Moment bounds for a dimer of edge-sharing t₂g ions with four electrons

The cluster has six orbitals and four electrons, with model parameters in eV:
- ions A and B: orbitals xz, yz and xy at ε = 0, with xz and yz raised by 0.5; U = 2.5, J = 0.5
Each atom has Σ εᵢnᵢ + U Σ nᵢ↑nᵢ↓, plus Kanamori's (U − 5J/2)nᵢnⱼ − 2J Sᵢ·Sⱼ + J(c†ᵢ↑c†ᵢ↓cⱼ↓cⱼ↑ + h.c.) for each pair of its orbitals. The hopping −t Σσ (c†ᵢσ cⱼσ + h.c.) has t = 0.2 for A(xy)–B(xy); t = −0.2 for A(xz)–B(yz) and A(yz)–B(xz).

E(S) is this finite model's lowest energy with total spin S, measured from 3 eV, the rounded minimum without hopping. Do high-degree operators on single atoms or bilinears between atoms give the better lower bound?

Bounds are rounded outwards (lower ones down, upper ones up, after a tiny safety margin that can shift even round values). Gaps and percentages come from the printed numbers, and those marked ≤ are rounded up.

Writing n(s) for n electrons with spin s, the interacting atoms have these lowest energies at and near their fillings:
- A and B: 1(1/2) at 0; 2(0) at 2.219; 2(1) at 1.5; 3(1/2) at 5.293; 3(3/2) at 4

Without hopping, a lowest state has 2(1) on A and 2(1) on B, at 1.5 + 1.5. With it, numerical eigenvectors give E(0) ≤ −0.0899, E(1) ≤ −0.1000 and E(2) ≤ −0.1403. For certified lower bounds we minimize ⟨H⟩ over symmetric moments that make ⟨X†Y⟩ positive semidefinite for X and Y in one list for the whole cluster, in a state annihilated by Σnᵢ − 4, by the total Sᶻ − S and S⁺, and by operators that lead to an impossible sector. The list always has 1, c, c† and the bilinears within each atom.

One route adds the bilinears between atoms, which gives the D, Q and G conditions. The other makes each interacting atom's density matrix positive, and adds the spin-½ parts of its cubic operators c†cc and quintic ones c†c†ccc, with adjoints, in which just one orbital, a hopping one, appears an odd number of times. For example, with A's orbitals numbered in order, the commutator of c₁↑ with that atom's energy is 0.5c₁↑ + 2.5n₁↓c₁↑ + n₂↑c₁↑ + 1.5n₂↓c₁↑ − 0.5S⁻₂c₁↓ + 0.5c†₁↓c₂↓c₂↑ + n₃↑c₁↑ + 1.5n₃↓c₁↑ − 0.5S⁻₃c₁↓ + 0.5c†₁↓c₃↓c₃↑. Spin dressing adds Sᶻc↑ + S⁻c↓, with an ion's spin and another atom's hopping electron.

constraints | moments for each S | seconds | E(0) ≥ | E(1) ≥ | E(2) ≥ | gap/|E(1)|
atomic density matrices | 55, 106, 106 | 0.2 | −0.801 | −0.639 | −0.401 | 539%
those + cubic | 110, 216, 216 | 0.7 | −0.223 | −0.242 | −0.1404 | 142%
those + cubic + quintic | 629, 1254, 1254 | 34 | −0.1019 | −0.204 | −0.1404 | 104%
DQG | 47, 96, 96 | 0.2 | −0.1133 | −0.1091 | −0.1404 | 9.1%
DQG + atomic density matrices | 66, 134, 134 | 0.3 | −0.1132 | −0.1091 | −0.1404 | 9.1%
both routes | 629, 1260, 1260 | 22 | −0.0928 | −0.1053 | −0.1404 | 5.3%
both + spin dressing | 674, 1368, 1368 | 53 | −0.0909 | −0.1049 | −0.1404 | 4.9%

For the triplet, which hopping takes down to −0.100 eV, the atomic route leaves 11 times the gap that DQG does. The trial states put the triplet 40.3 meV above the quintet, and the table proves at least 35.4 meV. These are some uncertified optimal moments for S = 1, each rounded on its own, where a hop is Σσ (c†c + h.c.).

mean of | first row | with cubic | DQG | last row | trial state, symmetrized
electrons in A(xz) | 0.500 | 0.505 | 0.503 | 0.501 | 0.500
electrons in A(xy) | 1.000 | 0.990 | 0.995 | 0.998 | 1.000
spin squared on A | 1.964 | 2.000 | 1.978 | 1.975 | 1.981
hop A(xz)–B(yz) | −1.000 | −0.793 | −0.388 | −0.377 | −0.357
hop A(xy)–B(xy) | 1.371 | 0.478 | 0.377 | 0.369 | 0.363
spin product of A and B | −0.964 | −1.000 | −0.978 | −0.975 | −0.981

Scaling every hopping changes the comparison as follows.

S | factor | E(S) ≤ | with cubic | gap | DQG | gap
0 | 0.25 | −0.0055 | −0.0159 | 189% | −0.0072 | 31%
0 | 0.5 | −0.0222 | −0.0617 | 178% | −0.0287 | 29%
0 | 2 | −0.3660 | −0.755 | 106% | −0.4306 | 18%
0 | 4 | −1.3893 | −2.187 | 57% | −1.4855 | 6.9%
1 | 0.25 | −0.00573 | −0.0152 | 165% | −0.00660 | 15%
1 | 0.5 | −0.0234 | −0.0657 | 181% | −0.0264 | 13%
1 | 2 | −0.4509 | −0.724 | 61% | −0.4702 | 4.3%
1 | 4 | −1.6612 | −1.962 | 18% | −1.6817 | 1.2%
2 | 0.25 | −0.009901 | −0.009928 | ≤0.28% | −0.009903 | ≤0.03%
2 | 0.5 | −0.038516 | −0.038548 | ≤0.09% | −0.038517 | ≤0.01%
2 | 2 | −0.44339 | −0.44340 | ≤0.01% | −0.44340 | ≤0.01%
2 | 4 | −1.17630 | −1.1791 | 0.24% | −1.17631 | ≤0.01%